The spectral gap from a supersymmetric partner

(a) On the line let W = (1/2) tanh³x − (3/2) tanh²x + 4 tanh x and H₋ = −d²/dx² + W² − W′. Its gap Δ is the slowest relaxation rate of the diffusion dX = −2W(X)dt + √2·dB. Bound Δ.
(b) As in (a), with W = (1/2) tanh³x − (3/2) tanh²x + 6 tanh x.

Bounds are rounded outwards (lower ones down, upper ones up). Percentages come from the rounded numbers as printed.

(a) With Q = d/dx + W, H₋ = Q†Q annihilates the normalizable exp(−∫W). QQ† has the same spectrum without that zero, so Δ is the lowest level of H = QQ† = −d²/dx² + V, with V = W² + W′. Put t = tanh x ∈ (−1, 1), so that t′ = 1 − t² and V = t⁶/4 − 3t⁵/2 + 19t⁴/4 − 9t³ + 27t²/2 − 3t + 4, which tends to 36 on the left and 9 on the right.

The Bakry–Émery bound Δ ≥ inf 2W′ says nothing, as 2W′ = −3t⁴ + 6t³ − 5t² − 6t + 8 gets down to 0.

For real w(x), integrating ‖ψ′ + wψ‖² by parts gives H = A†A + U, with A = d/dx + w and U = V + w′ − w². As A†A ≥ 0, Δ ≥ inf U, and a number lies under U if the difference can be written with no negative term.

With w = at, U = t⁶/4 − 3t⁵/2 + 19t⁴/4 − 9t³ + (−a² − a + 27/2)t² − 3t + a + 4, and inf U is largest near a = 1.87. For w = 7t/4,
  w′ = 7/4 − 7t²/4 and w² = 49t²/16
  U = t⁶/4 − 3t⁵/2 + 19t⁴/4 − 9t³ + 139t²/16 − 3t + 23/4
  U − 43/8 = (t − 1/4)²[(1/4)t²(t − 11/4)² + (1 − t)(303/64 − 69t/32) + 515/2304] + (289/9216)(t − 49/34)² ≥ 0
so Δ ≥ 43/8 = 5.375.

With w = bt + a, U = t⁶/4 − 3t⁵/2 + 19t⁴/4 − 9t³ + (−b² − b + 27/2)t² − (2ab + 3)t − a² + b + 4, and inf U is largest near a = −0.580 and b = 2.32. For w = 9t/4 − 1/2,
  w′ = 9/4 − 9t²/4 and w² = 81t²/16 − 9t/4 + 1/4
  U = t⁶/4 − 3t⁵/2 + 19t⁴/4 − 9t³ + 99t²/16 − 3t/4 + 6
  U − 95/16 = (1 − t)[(121/64)(t − 2/11)² + t²(1 − t)[(1/4)(t − 2)² + 3/2] + 71t²/64] ≥ 0
so Δ ≥ 95/16 > 5.937.

No orthogonality is needed for an upper bound on the partner. Take ψ = φ = e^x·sech³x, so that ψ′/φ = 1 − 3t. Averaging over the normalized φ², (n + 6)⟨tⁿ⁺¹⟩ = n⟨tⁿ⁻¹⟩ + 2⟨tⁿ⟩, so ⟨t⟩ = 1/3, ⟨t²⟩ = 5/21, ⟨t³⟩ = 1/7, ⟨t⁴⟩ = 1/9, ⟨t⁵⟩ = 5/63 and ⟨t⁶⟩ = 5/77. Then
  kinetic = ⟨9t² − 6t + 1⟩ = 15/7 − 2 + 1 = 8/7
  potential = ⟨t⁶/4 − 3t⁵/2 + 19t⁴/4 − 9t³ + 27t²/2 − 3t + 4⟩ = 5/308 − 5/42 + 19/36 − 9/7 + 45/14 − 1 + 4 = 530/99
and Δ ≤ 8/7 + 530/99 = 4502/693 < 6.497.

So 5.937 ≤ Δ ≤ 6.497, a gap of 8.7% of Δ itself. Numerically (uncertified) Δ ≈ 6.4717. On the same scale the lower bounds 5.375 and 5.937 miss it by 17% and 8.3%, and the upper by 0.39%.

(b) Put t = tanh x ∈ (−1, 1), so that t′ = 1 − t² and V = t⁶/4 − 3t⁵/2 + 27t⁴/4 − 15t³ + 63t²/2 − 3t + 6, which tends to 64 on the left and 25 on the right.

The Bakry–Émery bound Δ ≥ inf 2W′ says nothing, as 2W′ = −3t⁴ + 6t³ − 9t² − 6t + 12 gets down to 0.

With w = at, U = t⁶/4 − 3t⁵/2 + 27t⁴/4 − 15t³ + (−a² − a + 63/2)t² − 3t + a + 6, and inf U is largest near a = 3.91. For w = 15t/4,
  w′ = 15/4 − 15t²/4 and w² = 225t²/16
  U = t⁶/4 − 3t⁵/2 + 27t⁴/4 − 15t³ + 219t²/16 − 3t + 39/4
  U − 19/2 = (1/4)t⁴(t − 3)² + (t − 1/8)²[(1 − t)(75/8 − 9t/2) + 4761/9088] + (567/2272)(t − 89/144)² ≥ 0
so Δ ≥ 19/2 = 9.5.

With w = bt + a, U = t⁶/4 − 3t⁵/2 + 27t⁴/4 − 15t³ + (−b² − b + 63/2)t² − (2ab + 3)t − a² + b + 6, and inf U is largest near a = −0.399 and b = 4.26. For w = 25t/6 − 1/3,
  w′ = 25/6 − 25t²/6 and w² = 625t²/36 − 25t/9 + 1/9
  U = t⁶/4 − 3t⁵/2 + 27t⁴/4 − 15t³ + 359t²/36 − 2t/9 + 181/18
  U − 10 = (2/9)(t − 1/2)² + t²(1 − t)[(1 − t)[(1/4)(t − 2)² + 7/2] + 5] + t²/4 ≥ 0
so Δ ≥ 10.

Take ψ = φ = e^(x/2) sech⁵x, so that ψ′/φ = 1/2 − 5t. Averaging over the normalized φ², (n + 10)⟨tⁿ⁺¹⟩ = n⟨tⁿ⁻¹⟩ + ⟨tⁿ⟩, so ⟨t⟩ = 1/10, ⟨t²⟩ = 1/10, ⟨t³⟩ = 1/40, ⟨t⁴⟩ = 1/40, ⟨t⁵⟩ = 1/112 and ⟨t⁶⟩ = 1/112. Then
  kinetic = ⟨25t² − 5t + 1/4⟩ = 5/2 − 1/2 + 1/4 = 9/4
  potential = ⟨t⁶/4 − 3t⁵/2 + 27t⁴/4 − 15t³ + 63t²/2 − 3t + 6⟩ = 1/448 − 3/224 + 27/160 − 3/8 + 63/20 − 3/10 + 6 = 19337/2240
and Δ ≤ 9/4 + 19337/2240 = 24377/2240 < 10.883.

So 10.000 ≤ Δ ≤ 10.883, a gap of 8.1% of Δ itself. Numerically (uncertified) Δ ≈ 10.8505. On the same scale the lower bounds 9.500 and 10.000 miss it by 12% and 7.8%, and the upper by 0.30%.